The ground-state spin of V₁₂ as a ring of 4 diamonds

All 12 sites are V⁴⁺ (s = 1/2). H = Σ J Sᵢ·Sⱼ over 20 bonds (model values, cm⁻¹):
J = 120 on 2–3, 5–6, 8–9, 11–12
J = 20 on 1–2, 1–3, 1–11, 1–12, 2–4, 3–4, 4–5, 4–6, 5–7, 6–7, 7–8, 7–9, 8–10, 9–10, 10–11, 10–12
Without diagonalizing, which total spin from 0 to 6 has the least energy E(S)? M is the total Sᶻ.

Bounds are rounded outwards (lower ones down, upper ones up). Differences and the percentage come from the printed bounds.

Lieb–Mattis fails on the loop 1–2–3–1, with its 3 antiferromagnetic bonds. A best collinear state turns 2, 5, 8, 11 down and frustrates 1–3, 1–12, 3–4, 4–6, 6–7, 7–9, 9–10, 10–12, for an energy −200 + 2×40 = −120 and |M| = 2. Others tie with it at |M| = 0 and 1.

S(A) sums the spins on the sites A, and a ⊗ b → c gives the sizes of two spins and of their sum. In a coupled state Sᵢ acts as gᵢS(A) (projection theorem), with g = 1 at first. Joining A to B adds the energy K times the product S(A)·S(B), where K = Σ J gᵢgⱼ over the bonds between them:
  Align S(1,10) to 1: g = 1/2.
  Align S(4,7) to 1: g = 1/2.
  S₁₁ with S₁₂, 1/2 ⊗ 1/2 → 0: product (0 − 0.75 − 0.75)/2 = −0.75, K = 120, energy −90.
  S₈ with S₉, 1/2 ⊗ 1/2 → 0: product (0 − 0.75 − 0.75)/2 = −0.75, K = 120, energy −90.
  S₅ with S₆, 1/2 ⊗ 1/2 → 0: product (0 − 0.75 − 0.75)/2 = −0.75, K = 120, energy −90.
  S₂ with S₃, 1/2 ⊗ 1/2 → 0: product (0 − 0.75 − 0.75)/2 = −0.75, K = 120, energy −90.
  S(1,10) with S(4,7), 1 ⊗ 1 → 0: product (0 − 2 − 2)/2 = −2, K = 0, energy 0.
So min E ≤ −4×90 = −360, with S = 0. DMRG finds nothing lower, which leaves E(0) ≤ −360. Any sector with a lower bound above that is out.

Split H − 140M into solvable pieces and their symmetry images, whose minima add up to a lower bound. M′ is a piece's own M:
  80 S₂·S₃ − 80M′ is least at 1/2 ⊗ 1/2 → 0: 80×(−0.75) − 80×0 = −60; likewise S₅·S₆, S₈·S₉ and S₁₁·S₁₂
  10 S(1,2,3)² − 30M′ is least at spin 1/2: 10×0.75 − 30×(1/2) = −7.5 [8 images]
Bonds in several pieces get their full J: 80 + 2×20 = 120 on 2–3 (and bonds equivalent by symmetry). The pieces' fields total 2×30 = 60 on 1, 4, 7, 10; 80 + 2×30 = 140 on 2, 3, 5, 6, 8, 9, 11, 12. The field missing on single spins costs at most 4×80×(1/2) = 160. Subtract the squares' s(s+1) terms, 180. The sum is −4×60 − 8×7.5 − 160 − 180 = −640, so at M = S, E(S) ≥ −640 + 140S. That reaches −360 at S = 2, and excludes S ≥ 3.

A moment bound minimizes ⟨H⟩ requiring only ⟨O†O⟩ ≥ 0 for spin polynomials O of a given degree (at degree 3, scalars and vectors on connected sites), and that S² acts as S(S+1) in the moments used. Optimality adds two facts about a sector's lowest state: ⟨[H, Sᵢ·Sⱼ×Sₖ]⟩ = 0, and ⟨[O, [H, O]]⟩ ≥ 0 for O = Σ c Sᵢ·Sⱼ. Certified bounds on E(S) (costs are for S = 2):
S | multiplets | degree 1 (7 moments, <0.1 s) ≥ | degree 2 (70, <0.1 s) ≥ | + optimality (70, 0.2 s) ≥ | + degree 3 (145, 0.3 s) ≥ | trial ≤
0 | 132 | −370.01 | −360.01 | −360.01 | −360.01 | −360.00
1 | 297 | −374.29 | −360.01 | −360.01 | −360.01 | −359.99
2 | 275 | −379.71 | −360.01 | −360.01 | −360.01 | −359.99
3 | 154 | −360.01 | −220.38 | −220.07 | −220.01 | −219.99
The spins not listed are already excluded.

Degree 1 removes none; degree 2 removes none; optimality removes none; degree 3 removes none. The pieces' line gives E(2) ≥ −360. E(0) is enclosed to 0.01 cm⁻¹ (0.0028% of 360). The bounds don't decide among S = 0, 1 and 2. The trial energy for S = 2 is within 0.01 cm⁻¹ of that for 0, and E(2) is enclosed to 0.01.